¹⁹O in the d5/2–s1/2–d3/2 shell model with a Gaussian force, spin 9/2

¹⁹O is modelled as three neutrons outside an inert ¹⁶O core, in the finite basis of the orbits 0d5/2, 1s1/2 and 0d3/2 at ε = 0, 0.9 and 5.1 MeV. They interact only through the force v exp(−r₁₂²/(0.6 b)²), for oscillator orbitals of length b, with v = −48 MeV in spin singlets and 24 MeV in triplets. Bound E, the lowest of the 5 levels with spin I = 9/2.

Bounds are rounded outwards (lower ones down, upper ones up). Gaps come from the printed numbers.

Diagonal elements of the interaction V, in MeV:
d5/2–d5/2, J = 0, 2, 4: −1.52, −0.29, −0.13
d5/2–s1/2, J = 2, 3: −0.50, 0.17
d5/2–d3/2, J = 1…4: 0.31, −0.03, 0.11, −0.85
s1/2–s1/2, J = 0: −1.35
s1/2–d3/2, J = 1, 2: 0.17, −0.28
d3/2–d3/2, J = 0, 2: −0.91, −0.16
Between J = 0 pairs in d5/2, s1/2, d3/2, V ≈ [−1.52, −0.53, −1.49; −0.53, −1.35, −0.43; −1.49, −0.43, −0.91].

Average over all determinants of (d5/2)³. Pair counts times means of the unrounded V are 3·(−0.2748) for d5/2–d5/2. With Σε = 0, this centroid, taken without regard to spin, is −0.82.

H is the sum over 3 pairs of V + (ε₁ + ε₂)/2, whose lowest eigenvalues are at least −2.115 (J = 0), −0.742 (J = 2), −0.248 (J = 4) and −0.233 (J = 0). So E ≥ 3·(−2.115) ≥ −6.35. By Sasaki's bound one pair state holds at most (3 − 1)/2 = one pair, so filling the multiplets gives E ≥ 1·(−2.115) + 2·(−0.742) ≥ −3.60.

Minimizing ⟨H⟩ over two-body density matrices that obey necessary conditions gives a lower bound. Coupled to good angular momentum, the matrix has 30 entries, with ⟨I²⟩ = 99/4 (which fixes the spin only on average). D, Q and G require ⟨O†O⟩ ≥ 0 for O = aa, a†a† and a†a, and T1 and T2 require ⟨O†O + OO†⟩ ≥ 0 for a†a†a† and a†a†a, in blocks labelled by the rank of O. Where a row's optimum clearly violates a block not yet imposed, one is named.
conditions | blocks, largest size | E ≥ | gap | violated eigenvalue | time
D | 5, 5 | −1.705 | 35% | G(1): −0.073 | 10 ms
DQ | 10, 5 | −1.705 | 35% | G(1): −0.073 | 10 ms
DG | 11, 8 | −1.271 | 20% | T2(1/2): −0.33 | 30 ms
DQG | 16, 8 | −1.271 | 20% | T2(1/2): −0.33 | 30 ms
+T1 | 22, 10 | −0.779 | 4.0% | T2(1/2): −0.096 | 40 ms
+T2 | 29, 32 | −0.690 | 1.0% | – | 0.1 s
From above, diagonalization (6 states, 4 ms) gives −0.659. So −0.690 ≤ E ≤ −0.659 MeV, with the lower bound from the +T2 row, whose own certificate isn't printed. Gaps to that upper bound are shares of 3.02 MeV, the depth of V's lowest eigenvalue.

In the trial state, the DQG certificate's squares make up its gap of 0.612 MeV (G 94%, D 6%). Of its 6 G blocks, these matter most. Listed, from unrounded values, are the lowest eigenvalue at the DQ optimum, the MeV lost if the block is dropped, its squares' value in the trial state, and the main transitions in its leading square.
block | eigenvalue | loss | value | transitions
(1) | −0.07 | 0.13 | 0.08 | 78% d3/2→d5/2, 8% s1/2→s1/2, 6% d3/2→d3/2
(3) | −0.04 | 0.12 | 0.48 | 62% d3/2→d5/2, 28% d5/2→d5/2, 6% s1/2→d5/2

The orbits' occupations (uncertified), and the number of pairs in the fullest J = 0 state:
optimum | d5/2 | s1/2 | d3/2 | pairs
DQ | 2.73 | 0.15 | 0.12 | 0.54
DQG | 2.86 | 0.08 | 0.05 | 0.36
+T1 | 2.67 | 0.25 | 0.07 | 0.20
+T2 | 2.92 | 0.04 | 0.04 | 0.02
diagonalization | 2.96 | 0.01 | 0.03 | 0

With ⟨H⟩ ≤ −0.65 added, the last rung proves that the lowest state has, on average, 2.83 to 2.99 nucleons in d5/2, 0.00 to 0.13 in s1/2 and 0.01 to 0.09 in d3/2.